A lower bound on the ²S energy of P¹²⁺, starting from three moments of the distance between electrons

In P¹²⁺, N = 3 electrons move around a fixed nucleus of charge Z = 15. In atomic units their nonrelativistic Hamiltonian is H = Σ h_i + Σ 1/r_ij, with h = −½∇² − Z/r and the second sum over the 3 pairs. We bound E, the lowest energy with total spin S = 1/2, orbital angular momentum L = 0 and even parity, in the continuum and not just in a basis set. H conserves those and the z components of S and L, so we fix them all. States and levels of H always mean those of this sector. Working is shown rounded, but the final bounds have been verified in interval arithmetic from the exact integrals. Bounds on E are rounded outwards, and the windows between them come from the printed numbers. Some other working uses unrounded values, so its last digits may not match, and a number printed as zero may only be small.

Shells and pairs
The levels of h are −Z²/2n², which is −112.5 for the K shell (1s) and −28.125 for the L shell (2s and 2p). Call everything orthogonal to them external, or X. There h ≥ −Z²/18 = −12.50. The lowest occupation of the shells is K²L, with a one-electron energy of −(9/8)Z² = −253.125. Its only ²S term comes from the configuration 1s² 2s.

The mean of any function of r₁₂ in a pair state is a combination of the direct and exchange radial integrals F^k and G^k of its k-th Legendre component. For Z = 1 these are:
integral | r₁₂ | 1/r₁₂ | 1/r₁₂²
F⁰(1s,1s) | 35/16 | 5/8 | 2/3
F⁰(1s,2s) | 1007/162 | 17/81 | 0.09007
G⁰(1s,2s) | −896/19683 | 16/729 | 512/10935

They scale as 1/Z, Z and Z². Here are the pair states at Z = 15, with the mean number of pairs that the ²S term has in each.
pair | number | integrals | ⟨r₁₂⟩ | ⟨1/r₁₂⟩ | ⟨1/r₁₂²⟩
1s² ¹S | 1 | F⁰ | 0.1458 | 9.375 | 150.0
1s2s ¹S | 1/2 | F⁰ + G⁰ | 0.4114 | 3.477 | 30.80
1s2s ³S | 3/2 | F⁰ − G⁰ | 0.4174 | 2.819 | 9.730

The upper bound
Summed over the pairs, the repulsion is 9.375 + (1/2)·3.477 + (3/2)·2.819 = 15.34, so the hydrogenic state has the energy −237.78. With Z − q in place of Z in its orbitals, it has −(9/8)(Z² − q²) + 1.023(Z − q). That is least at q = 0.455, and gives E ≤ −238.01. Hydrogenic orbitals with the separate charges 14.7 for 1s and 14 for 2s, made orthogonal in order of n, give E ≤ −238.10.

A first lower bound
Bazley's inequality says that 1/r₁₂ ≥ Π(Π r₁₂ Π)⁻¹Π for any projector Π on pair states. For each pair we may choose Π according to where the other electrons are, since that commutes with everything that acts on the pair. Take Π to project on the KK or KL pair states, whichever makes the number of K electrons 2, and Π = 0 if neither does. The resulting Hamiltonian conserves the occupation of the shells. With two K electrons, each pair within the K and L shells keeps a repulsion of 1/⟨r₁₂⟩. All other pairs keep nothing.

In K²L the repulsion kept is 6.857 + (1/2)·2.431 + (3/2)·2.396 = 11.67, which gives an energy of −241.46. Each other occupation that occurs in the sector has a floor under its energy.
occupation | one-electron energy ≥ | lowest term | repulsion kept | floor
K²X | −237.50 | 1s² ¹S | 6.86 | −230.64
KL² | −168.75 | – | 0 | −168.75
KLX | −153.12 | – | 0 | −153.12
KX² | −137.50 | – | 0 | −137.50
L³ | −84.38 | – | 0 | −84.38
L²X | −68.75 | – | 0 | −68.75
LX² | −53.12 | – | 0 | −53.12
The only remaining occupation that symmetry doesn't rule out is X³, with a floor of −37.50.
Every floor is higher, so E ≥ −241.46.

Spending the spare energy
The other occupations have energy to spare, and we can trade it for more repulsion in the lowest one. Write V = 1/r₁₂, W = Π(Π r₁₂ Π)⁻¹Π and Q = 1 − Π. Bazley's inequality loses Δ = ΠVΠ − W. For any operator Y, expanding (1 − r₁₂Y)†V(1 − r₁₂Y) ≥ 0 gives V ≥ Y + Y† − Y†r₁₂Y. With Y = (1 − τ)W + τVΠ, that is V ≥ ΠVΠ − (1 − τ)²Δ + τ(QVΠ + ΠVQ). The last term takes the pair out of Π, and we remove it by completing a square with any κ > 0:
V ≥ ΠVΠ − (1 − τ)²Δ − τ²σ²/κ − κQ, where σ² = ΠV²Π − (ΠVΠ)².
The best τ is Δκ/(Δκ + σ²), which recovers τΔ. In return, a pair that is outside Π now attracts with strength κ. We use this only where the other electrons' shells are those of K²L less a pair in Π, with its own κ and τ for KK and KL pairs, and keep Bazley's inequality elsewhere.

For example, 1s2s ³S has Δ = 2.819 − 1/0.4174 = 0.423 and σ² = 9.730 − 2.819² = 1.78. For small κ a class of pairs recovers about κΔ²/σ². Q can be divided as well. Let a pair with both electrons external pay κ′ in place of κ. If σ′² is the share of σ² that comes from such states, then σ²/κ becomes (σ² − σ′²)/κ + σ′²/κ′. Finding σ′² takes further exact integrals, beyond the three moments. Summed over the pairs:
pairs | Δ | σ² | σ′² | Δ²/σ²
KK | 2.52 | 62.1 | 43.1 | 0.10
KL | 1.16 | 12.0 | 4.42 | 0.11

Each other occupation pays for every pair whose removal leaves the same shells as removing a pair from K²L. Its spare energy, the height of its floor above −241.46, has to cover both that payment and the gain in the bound.
occupation | spare energy | payment
K²X | 10.82 | 2κ_KL
KL² | 72.71 | 2κ_KK + κ_KL
KLX | 88.33 | κ_KK + κ_KL
KX² | 104.0 | κ′_KL
L³ | 157.1 | 3κ_KK
L²X | 172.7 | 2κ_KK
LX² | 188.3 | κ′_KK

The occupation with the least to spare for each payment is K²X. A unit of its spare energy buys at first 0.11/2 = 0.056 from KL pairs, if κ′ = κ. It pays nothing for KK pairs, so only the other occupations limit κ_KK. We optimize the prices in several forms, to two digits, and note which occupation has the least left over.
form | κ_KK | κ_KL | κ′_KK | κ′_KL | least left over | gain
all equal | 5 | 5 | 5 | 5 | K²X | 0.80
only KK pairs | 35 | 0 | 35 | 0 | KL² | 1.48
only KL pairs | 0 | 5.2 | 0 | 5.2 | K²X | 0.39
κ′ = κ in each class | 33 | 4.5 | 33 | 4.5 | K²X | 1.79
all free | 33 | 4.2 | 180 | 100 | K²X | 2.35

The proof
KK pairs: σ²/κ is 19.0/33 + 43.1/180 = 0.815, so take τ = 0.76 ≈ 2.52/(2.52 + 0.815). The loss is 0.24²·2.52 + 0.76²·0.815 = 0.616.
KL pairs: σ²/κ is 7.61/4.2 + 4.42/100 = 1.85, so take τ = 0.38 ≈ 1.16/(1.16 + 1.85). The loss is 0.62²·1.16 + 0.38²·1.85 = 0.713.
So K²L keeps a repulsion of 15.34 − 1.33 = 14.01, for an energy of −239.11. After paying, the lowest other floors are −230.64 − 2·4.2 = −239.04 for K²X, −168.75 − 2·33 − 4.2 = −238.95 for KL² and −137.50 − 100 = −237.50 for KX².

Result
−239.12 ≤ E ≤ −238.10. The window of 1.02 is 6.6% of the hydrogenic state's repulsion, where Bazley's inequality alone left 3.36.